A waveguide of width 3 with two bulges

x | 0 | 3 | 9 | 13 | 15 | 19 | 21 | 23
ceiling | 3 | 1 | 2 | −2 | 0 | −1 | −5 | −2
floor | 0 | 0 | −2 | −3 | −4 | −5 | −6 | −5

Two hard walls run straight between these heights, and level beyond them. Bound the eigenvalues λₙ of −∇² below the continuum.

Bounds are rounded outwards (lower ones down, upper ones up), and all levels with the potential V are rounded down. Gaps and percentages come from the printed numbers.

The continuum's edge is π²/9 = 1.096623. A cross-section of width w costs at least V = π²/w², so the lowest level of −f″ + Vf is a lower bound. Trial states f(x) times the local transverse ground state instead see W = V + (π²(a² + ab + b²)/3 + (a − b)²/4)/w², where a and b are the floor's and ceiling's slopes. So every level of −f″ + Wf is an upper bound (Born–Huang).

x | w | a, b | Ww²
0 to 3 | 3 to 1 | 0, −2/3 | 31π²/27 + 1/9 = 11.44
3 to 9 | 1 to 4 | −1/3, 1/6 | 37π²/36 + 1/16 = 10.21
9 to 13 | 4 to 1 | −1/4, −1 | 23π²/16 + 9/64 = 14.33
13 to 15 | 1 to 4 | −1/2, 1 | 5π²/4 + 9/16 = 12.90
15 to 19 | 4 | −1/4, −1/4 | 17π²/16 = 10.49
19 to 21 | 4 to 1 | −1/2, −2 | 11π²/4 + 9/16 = 27.70
21 to 23 | 1 to 3 | 1/2, 3/2 | 25π²/12 + 1/4 = 20.81

At the energy edge − κ², the solution that decays on the left starts with f′/f = κ. By Sturm, a level lies lower exactly if f has a node or ends with f′/f < −κ. In unit steps, integrate with each step's least V at κ = 0.58, and with its largest W at κ = 0.29. The integration carries unrounded values.

to x | w there | least V | f′/f | largest W | f′/f
1 | 7/3 | 1.097 | 0.580 | 2.102 | 0.907
2 | 5/3 | 1.813 | 0.955 | 4.119 | 1.730
3 | 1 | 3.553 | 1.639 | 11.443 | 3.227
4 | 3/2 | 4.386 | 1.898 | 10.206 | 3.033
5 | 2 | 2.467 | 1.342 | 4.536 | 1.898
6 | 5/2 | 1.579 | 0.965 | 2.552 | 1.285
7 | 3 | 1.097 | 0.678 | 1.633 | 0.870
8 | 7/2 | 0.806 | 0.433 | 1.134 | 0.537
9 | 4 | 0.617 | 0.194 | 0.833 | 0.220
10 | 13/4 | 0.617 | 0.036 | 1.357 | 0.442
11 | 5/2 | 0.934 | 0.194 | 2.293 | 1.033
12 | 7/4 | 1.579 | 0.732 | 4.679 | 1.890
13 | 1 | 3.223 | 1.520 | 14.328 | 3.647
14 | 5/2 | 1.579 | 0.983 | 12.900 | 3.448
15 | 4 | 0.617 | 0.410 | 2.064 | 1.179
16 | 4 | 0.617 | 0.181 | 0.655 | 0.330
17 | 4 | 0.617 | 0.026 | 0.655 | −0.056
18 | 4 | 0.617 | −0.122 | 0.655 | −0.494
19 | 4 | 0.617 | −0.312 | 0.655 | −2.062
20 | 5/2 | 0.617 | −0.690 | 4.433 | node
21 | 1 | 1.579 | −0.087 | 27.704 | –
22 | 2 | 2.467 | 1.105 | 20.812 | –
23 | 3 | 1.097 | 0.706 | 5.203 | –

The first ends above −0.58 with no node, so no level is below 0.7602. The second has a node, so λ₁ ≤ 1.013. These and finer steps give these levels, where with V only the first is a bound:

step | levels with V | with W
1 | 0.7720, 0.9379 | 1.0073
1/4 | 0.8115, 1.0306 | 0.9441
1/32 | 0.8242, 1.0636 | 0.9311

Cutting off a lead 1.5 widths down with a Robin wall of coefficient κ leaves a tail that costs at least its threshold minus κ². So λₙ is at least the smaller of that and the cut region's n-th level, which finite elements bound by Lehmann–Goerisch. The same functions, with tails that decay at the rate κ, give upper bounds. Binding is the edge minus the upper bound.

n | κ | lower | upper | binding/edge | gap/binding
1 | 0.4274 | 0.913834 | 0.913835 | 16.7% | 0.00055%

Neumann cuts at x = 0 and 23 leave level 2 at or above 1.189, so exactly one level lies below the edge. Of the binding energy of λ₁, in steps of 1/32, V gives 149%, and W gives 91%. The stepped V also has one spurious level.